Certifying the spin gap of a C₁₂H₁₀ hydrocarbon with two pentagons in the Pariser–Parr–Pople model

The molecule is C₁₂H₁₀, with the SMILES C=CC1=CC=C2C=CC(C=C)=C12. Its 12 carbons, numbered in that order, have one π orbital each, and the 13 bonds are 1–2–…–11, 3–12, 6–12 and 9–12. The Hamiltonian is H = −Σ tᵢⱼhᵢⱼ + U Σ nᵢ↑nᵢ↓ + Σ Vᵢⱼ(nᵢ − 1)(nⱼ − 1), where hᵢⱼ = Σσ (c†ᵢσ cⱼσ + h.c.) hops along a bond. The hopping tᵢⱼ is 2.6 eV on 1–2 and 10–11, 2.2 eV on 2–3, 6–12 and 9–10, and 2.4 eV on the other bonds, with U = 11.13 eV. The geometry is idealized as flat, with bonds of 1.4 Å, regular rings, radial bonds from the rings and 120° angles in the chains; 1–2–3–12 and 12–9–10–11 are trans. The last sum has each pair of atoms once. At r Å apart, Vᵢⱼ is the Mataga–Nishimoto form U/(1 + Ur/14.4) rounded to 0.01 eV, which at the shortest distances gives 5.35 eV at 1.40 Å, 4.05 eV at 2.265 Å and 3.87 eV at 2.425 Å.

For 12 π electrons in this finite lattice model, E(S) is the lowest energy with total spin S. Which spin lies lowest, and by how much?

Bounds are rounded outwards (lower ones down, upper ones up). Gaps and ratios come from the rounded numbers.

The Hückel levels are −5.7915, −4.1037, −3.4382, −2.5060, −1.7731, −1.0196, 0, 2.3565, 2.5060, 4.1037, 4.5292 and 5.1368 eV, so 12 free electrons close a shell below a gap of 1.0196 eV. Atom by atom, the frontier orbitals are (0.13, 0.05, −0.13, −0.51, −0.09, 0.47, −0.09, −0.51, −0.13, 0.05, 0.13, 0.41) at −1.0196 eV and (0.36, 0, −0.43, 0, 0.43, 0, −0.43, 0, 0.43, 0, −0.36, 0) at 0 eV. The odd ring on atoms 6, 7, 8, 9 and 12 puts the graph outside Lieb's theorem. The table has the first four of the seven possible spins.

S | multiplets | free electrons | E(S) ≤ (Lanczos vector)
0 | 226,512 | −37.26 | −22.308
1 | 382,239 | −36.24 | −21.845
2 | 196,625 | −32.12 | −19.056
3 | 44,044 | −27.10 | −16.111

The trial states suggest Δ = E(1) − E(0) ≈ 0.463 eV, but a positive lower bound on Δ needs a lower bound on E(1) above −22.308 eV. We minimize ⟨H⟩ over moments for which ⟨A†B⟩ is a positive semidefinite matrix, and verify the dual solution in interval arithmetic. The sector enters as ⟨A†Z⟩ = 0 for Z = Σnᵢ − 12 and the total Sᶻ − S and S⁺, which annihilate a multiplet's top state. Moments are averaged over the symmetry (1↔11, 2↔10, 3↔9, 4↔8, 5↔7). Rung 0 draws A and B from 1, cᵢσ, nᵢ, nᵢ↑nᵢ↓, cᵢ↑cᵢ↓ and the spins Sᵢ, and each later rung adds a family, all together with adjoints, spin-rotated images and i ↔ j.

rung | added | moments | seconds | E(0) ≥ | E(1) ≥ | Δ ≥ | Δ ≤
0 | – | 261 and 474 | 0.6 | −36.646 | −36.177 | −13.869 | 14.801
1 | nᵢ↓cᵢ↑ on the 12 atoms | 364 and 680 | 0.9 | −26.573 | −25.640 | −3.332 | 4.728
2 | c†ᵢσ cⱼσ′ and cᵢσ cⱼσ′ on the 13 bonds | 846 and 1966 | 11 | −25.103 | −23.944 | −1.636 | 3.258
3 | Sᶻᵢcⱼ↑ + S⁻ᵢcⱼ↓ on the 13 bonds | 1232 and 2738 | 20 | −23.981 | −23.208 | −0.900 | 2.136
4 | nᵢcⱼ↑ on the 13 bonds | 1866 and 4024 | 48 | −23.743 | −22.933 | −0.625 | 1.898

No rung proves Δ > 0: the last leaves 1.088 eV between the bounds on E(1), which is 2.3 times the expected gap. The differences of each rung's two lower bounds, 0.933, 1.159, 0.773 and 0.810 eV from rung 1 on, are only estimates. At rung 2, a rotation-invariant mixture with only ⟨S²⟩ ≥ 2 has 846 moments and gives E(1) ≥ −24.976 eV, a loss of 1.032 eV. Keeping Sᶻ = 1 but dropping the condition on S⁺ gives −23.950 eV, a loss of 0.006 eV.

Some uncertified moments at rung 4, beside the symmetry-averaged trial states', are:

moment | S = 0, optimum | S = 0, trial | S = 1, optimum | S = 1, trial
⟨Sᶻ₁⟩ | 0.000 | 0.000 | 0.106 | 0.086
⟨Sᶻ₂⟩ | 0.000 | 0.000 | −0.018 | −0.037
⟨Sᶻ₃⟩ | 0.000 | 0.000 | 0.109 | 0.127
⟨Sᶻ₄⟩ | 0.000 | 0.000 | 0.107 | 0.141
⟨Sᶻ₅⟩ | 0.000 | 0.000 | 0.105 | 0.084
⟨Sᶻ₆⟩ | 0.000 | 0.000 | 0.088 | 0.138
⟨Sᶻ₁₂⟩ | 0.000 | 0.000 | 0.093 | 0.062
⟨h₁₂⟩ | 1.580 | 1.633 | 1.514 | 1.607
⟨h₂₃⟩ | 0.756 | 0.664 | 0.814 | 0.704
⟨h₃₄⟩ | 1.040 | 0.995 | 0.979 | 0.912
⟨h₃,₁₂⟩ | 0.982 | 1.044 | 0.955 | 1.060
⟨h₄₅⟩ | 1.176 | 1.095 | 1.140 | 1.169
⟨h₅₆⟩ | 1.025 | 1.082 | 1.009 | 1.038
⟨h₆,₁₂⟩ | 0.806 | 0.410 | 0.761 | 0.511
electrons per orbital at −2.5060 | 1.871 | 1.844 | 1.847 | 1.845
electrons per orbital at −1.7731 | 1.794 | 1.818 | 1.659 | 1.828
electrons per orbital at −1.0196 | 1.379 | 1.036 | 1.179 | 1.034
electrons per orbital at 0.0000 | 0.698 | 1.003 | 0.973 | 1.009